Local energies for atoms coupled to cavities on a graph of seven sites and eleven bonds

The bonds ⟨ij⟩ are 1–2, 1–3, 1–4, 2–4, 2–5, 3–6, 3–7, 4–5, 4–6, 5–7, 6–7. N bosonic excitations hop by −Σ t(bᵢ†bⱼ + bⱼ†bᵢ). On sites 1, 2, 3, 5, 6 and 7 a two-level atom holds at most one, at energy δ, and elsewhere a cavity holds any number, at energy 0. Enclose the lowest eigenvalue E₀ for
  (a) N = 2; t = 1; δ = 1
  (b) N = 2; t = 1 on 1–3, 3–6, 3–7, 5–7, 6–7 and 3 elsewhere; δ = 2

Bounds are rounded outwards (lower ones down, upper ones up). Percentages come from the rounded numbers as printed.

(a) Use the symmetric wavefunction ψ of the N positions, labelled by the sites' occupations. A hop from a site with n bosons then carries a factor n. No off-diagonal element is positive, so by Perron–Frobenius some ground state is nonnegative and has every symmetry. Up to the site permutation (1 5)(3 7), the amplitudes (with their weights) are ψ₁ on 1100000 (4), ψ₂ on 1010000 (4), ψ₃ on 1001000 (4), ψ₄ on 1000100 (2), ψ₅ on 1000010 (4), ψ₆ on 1000001 (4), ψ₇ on 0110000 (4), ψ₈ on 0101000 (2), ψ₉ on 0100010 (2), ψ₁₀ on 0011000 (4), ψ₁₁ on 0010010 (4), ψ₁₂ on 0010001 (2), ψ₁₃ on 0002000 (1), ψ₁₄ on 0001010 (2). The weight w counts the configurations that share an amplitude, times N!/Π nᵢ!. H is symmetric for the squared norm Σ wψ², and ⟨H⟩ = Σ wψ(Hψ)/Σ wψ². On the amplitudes, H acts as
  (Hψ)₁ = 2ψ₁ − ψ₃ − ψ₄ − ψ₇ − ψ₈
  (Hψ)₂ = 2ψ₂ − ψ₅ − ψ₆ − ψ₇ − ψ₁₀
  (Hψ)₃ = −ψ₁ + ψ₃ − ψ₄ − ψ₅ − ψ₈ − ψ₁₀ − ψ₁₃
  (Hψ)₄ = −2ψ₁ − 2ψ₃ + 2ψ₄ − 2ψ₆
  (Hψ)₅ = −ψ₂ − ψ₃ + 2ψ₅ − ψ₆ − ψ₉ − ψ₁₁ − ψ₁₄
  (Hψ)₆ = −ψ₂ − ψ₄ − ψ₅ + 2ψ₆ − ψ₇ − ψ₁₀ − ψ₁₂
  (Hψ)₇ = −ψ₁ − ψ₂ − ψ₆ + ψ₇ − ψ₉ − ψ₁₀
  (Hψ)₈ = −2ψ₁ − 2ψ₃ + ψ₈ − ψ₉ − ψ₁₃
  (Hψ)₉ = −2ψ₅ − 2ψ₇ − ψ₈ + 2ψ₉ − ψ₁₄
  (Hψ)₁₀ = −ψ₂ − ψ₃ − ψ₆ − ψ₇ − ψ₁₁ − ψ₁₄
  (Hψ)₁₁ = −ψ₅ − ψ₁₀ + ψ₁₁ − ψ₁₂
  (Hψ)₁₂ = −2ψ₆ − 2ψ₁₁ + 2ψ₁₂
  (Hψ)₁₃ = −4ψ₃ − 2ψ₈ − 2ψ₁₄
  (Hψ)₁₄ = −2ψ₅ − ψ₉ − 2ψ₁₀ − ψ₁₃ + ψ₁₄
The row sums are −2, −2, −5, −4, −4, −4, −4, −5, −4, −6, −2, −2, −8, −5, so E₀ ≥ −8 (Gershgorin).

For any positive ψ, the lowest level is a weighted average of the entry-by-entry ratios Hψ/ψ, as the overlap of ψ with that nonnegative ground state shows. So the least ratio is a lower bound (Barta), while ⟨H⟩ is an upper bound. ψ = (2, 2, 3, 2, 2, 2, 2, 3, 2, 3, 1, 1, 5, 3) gives Hψ = (−6, −5, −14, −10, −9, −8, −9, −14, −10, −13, −5, −4, −24, −14), with ratios of about −3, −2.5, −4.67, −5, −4.5, −4, −4.5, −4.67, −5, −4.33, −5, −4, −4.8, −4.67. The least gives E₀ ≥ −5, and ⟨H⟩ = (−48 − 40 − 168 − 40 − 72 − 64 − 72 − 84 − 40 − 156 − 20 − 8 − 120 − 84)/(16 + 16 + 36 + 8 + 16 + 16 + 16 + 18 + 8 + 36 + 4 + 2 + 25 + 18) = −1016/235 ≤ −4.3234.

ψ = (6, 5, 11, 8, 7, 7, 7, 11, 8, 10, 4, 4, 19, 11) gives Hψ = (−25, −21, −50, −32, −32, −27, −29, −50, −34, −45, −17, −14, −88, −50), with ratios of about −4.17, −4.2, −4.55, −4, −4.57, −3.86, −4.14, −4.55, −4.25, −4.5, −4.25, −3.5, −4.63, −4.55. The least gives E₀ ≥ −88/19 ≥ −4.6316, and ⟨H⟩ = (−600 − 420 − 2200 − 512 − 896 − 756 − 812 − 1100 − 544 − 1800 − 272 − 112 − 1672 − 1100)/(144 + 100 + 484 + 128 + 196 + 196 + 196 + 242 + 128 + 400 + 64 + 32 + 361 + 242) ≤ −4.3927.

Hence −4.6316 ≤ E₀ ≤ −4.3927, a gap of 5.4% of the trial energy's depth below the best unsymmetrized configuration (at 0). Numerically (uncertified) E₀ ≈ −4.4117, so the lower bound has 92% of the slack.

(b) Now
  (Hψ)₁ = 4ψ₁ − 3ψ₃ − 3ψ₄ − ψ₇ − 3ψ₈
  (Hψ)₂ = 4ψ₂ − ψ₅ − ψ₆ − 3ψ₇ − 3ψ₁₀
  (Hψ)₃ = −3ψ₁ + 2ψ₃ − 3ψ₄ − 3ψ₅ − 3ψ₈ − ψ₁₀ − 3ψ₁₃
  (Hψ)₄ = −6ψ₁ − 6ψ₃ + 4ψ₄ − 2ψ₆
  (Hψ)₅ = −ψ₂ − 3ψ₃ + 4ψ₅ − ψ₆ − 3ψ₉ − ψ₁₁ − 3ψ₁₄
  (Hψ)₆ = −ψ₂ − ψ₄ − ψ₅ + 4ψ₆ − 3ψ₇ − 3ψ₁₀ − ψ₁₂
  (Hψ)₇ = −ψ₁ − 3ψ₂ − 3ψ₆ + 3ψ₇ − ψ₉ − 3ψ₁₀
  (Hψ)₈ = −6ψ₁ − 6ψ₃ + 2ψ₈ − 3ψ₉ − 3ψ₁₃
  (Hψ)₉ = −6ψ₅ − 2ψ₇ − 3ψ₈ + 4ψ₉ − 3ψ₁₄
  (Hψ)₁₀ = −3ψ₂ − ψ₃ − 3ψ₆ − 3ψ₇ + ψ₁₀ − 3ψ₁₁ − ψ₁₄
  (Hψ)₁₁ = −ψ₅ − 3ψ₁₀ + 3ψ₁₁ − ψ₁₂
  (Hψ)₁₂ = −2ψ₆ − 2ψ₁₁ + 4ψ₁₂
  (Hψ)₁₃ = −12ψ₃ − 6ψ₈ − 6ψ₁₄
  (Hψ)₁₄ = −6ψ₅ − 3ψ₉ − 2ψ₁₀ − 3ψ₁₃ + 2ψ₁₄
The row sums are −6, −4, −14, −10, −8, −6, −8, −16, −10, −13, −2, 0, −24, −12, so E₀ ≥ −24.

ψ = (2, 1, 3, 2, 2, 1, 1, 4, 2, 2, 1, 1, 6, 3) gives Hψ = (−20, −8, −44, −24, −19, −11, −13, −46, −27, −16, −6, 0, −78, −34), with ratios of about −10, −8, −14.67, −12, −9.5, −11, −13, −11.5, −13.5, −8, −6, 0, −13, −11.33. The least gives E₀ ≥ −44/3 ≥ −14.6667, and ⟨H⟩ = (−160 − 32 − 528 − 96 − 152 − 44 − 52 − 368 − 108 − 128 − 24 − 468 − 204)/(16 + 4 + 36 + 8 + 16 + 4 + 4 + 32 + 8 + 16 + 4 + 2 + 36 + 18) = −197/17 ≤ −11.5882.

ψ = (6, 2, 11, 7, 5, 3, 3, 13, 6, 4, 2, 1, 20, 8) gives Hψ = (−72, −21, −135, −80, −62, −24, −30, −154, −75, −45, −12, −6, −258, −100), with ratios of about −12, −10.5, −12.27, −11.43, −12.4, −8, −10, −11.85, −12.5, −11.25, −6, −6, −12.9, −12.5. The least gives E₀ ≥ −129/10 = −12.9, and ⟨H⟩ = (−1728 − 168 − 5940 − 1120 − 1240 − 288 − 360 − 4004 − 900 − 720 − 96 − 12 − 5160 − 1600)/(144 + 16 + 484 + 98 + 100 + 36 + 36 + 338 + 72 + 64 + 16 + 2 + 400 + 128) ≤ −12.0661.

Hence −12.9 ≤ E₀ ≤ −12.0661, a gap of 6.9% of the trial energy's depth below the best unsymmetrized configuration (at 0). Numerically E₀ ≈ −12.1771, so the lower bound has 87% of the slack.